Frustrating spins 1/2 on a 10-site fragment of the kagome lattice

All 10 sites have spin s = 1/2. H = Σ J Sᵢ·Sⱼ over 13 bonds:
J = 2 on 3–4, 3–6, 4–5, 7–8, 7–10, 8–9
J = 1 on 1–3, 2–3, 6–8
J = x on 1–2, 4–6, 6–9, 8–10
As x rises from 0, bound the first point x* at which the ground state's total spin changes.

Bounds are rounded outwards (lower ones down, upper ones up), and the intercepts and slopes of the states' lines are rounded up. Percentages come from the printed bounds.

Write H = A + xB. For x ≤ 0, Lieb–Mattis applies to the sublattices {1,2,4,6,7,9} and {3,5,8,10}, of spins 6×1/2 = 3 and 4×1/2 = 2, so S = 1. Let E be the lowest energy with S = 1, and F that of the other 5 sectors. Certified diagonalization (<0.1 s) gives, at x = 0:
S | multiplets | energy ≥ | slope ⟨B⟩ ≤
0 | 42 | −6.519 | −0.288
1 | 90 | −6.804 | 0.711
2 | 75 | −5.498 | 0.792
3 | 35 | −3.996 | 0.800
4 | 9 | −0.377 | 0.945
The one sector left out has energy ≥ 3.749.

Split B into solvable pieces, with S(…) summing spins:
  S₆·S(4,9) ≥ −(1/2)×(1 + 1) = −1
  S₁·S₂ ≥ −(1/2)×(1/2 + 1) = −0.75
  S₈·S₁₀ ≥ −(1/2)×(1/2 + 1) = −0.75
So B ≥ −1 − 0.75 − 0.75 = −2.5. By Weyl, F ≥ −6.519 − 2.5x while E's state at x = 0 gives E ≤ −6.803 + 0.711x, so x* ≥ 0.284/3.211 ≥ 0.0884.

E and F are concave, so they lie above their chords and below their states' lines ⟨A⟩ + x⟨B⟩. The spin holds while one of E's lines is under F's chords, and has changed once one of F's lines is under E's chords. A coarse scan first finds the spin changed at x = 0.5, so start there.
x = 0.5: E ≥ −6.473 with line −6.776 + 0.607x, and F ≥ −6.683 (S = 0) with line −6.495 − 0.374x.
  −6.776 + 0.607x minus F's chord is −0.257 at 0 and 0.2105 at 0.5, so x* ≥ 0.5×0.257/0.4675 ≥ 0.274.
  −6.495 − 0.374x minus E's chord is 0.309 at 0 and −0.209 at 0.5, so x* ≤ 0.5×0.309/0.518 ≤ 0.299.
x = 0.29: E ≥ −6.6055 with line −6.7957 + 0.6563x, and F ≥ −6.6085 (S = 0) with line −6.5114 − 0.3345x.
  −6.7957 + 0.6563x minus F's chord is −0.2767 at 0 and 0.003127 at 0.29, so x* ≥ 0.29×0.2767/0.279827 ≥ 0.2867.
  −6.5114 − 0.3345x minus E's chord is 0.2926 at 0 and −0.002905 at 0.29, so x* ≤ 0.29×0.2926/0.295505 ≤ 0.2872.

So 0.2867 ≤ x* ≤ 0.2872. The width is 0.17% of the lower end, and Weyl's bound reached 31% of that end. To first order in x, S = 0 would cross at (−6.519 + 6.804)/(0.711 + 0.288) ≈ 0.285. Classical spins start to cant near 0.500. Further diagonalization finds a ground state with S = 0 at x = 0.288, 0.5, 1, 1.5, 2 and 3; S = 1 at x = 5 and 10.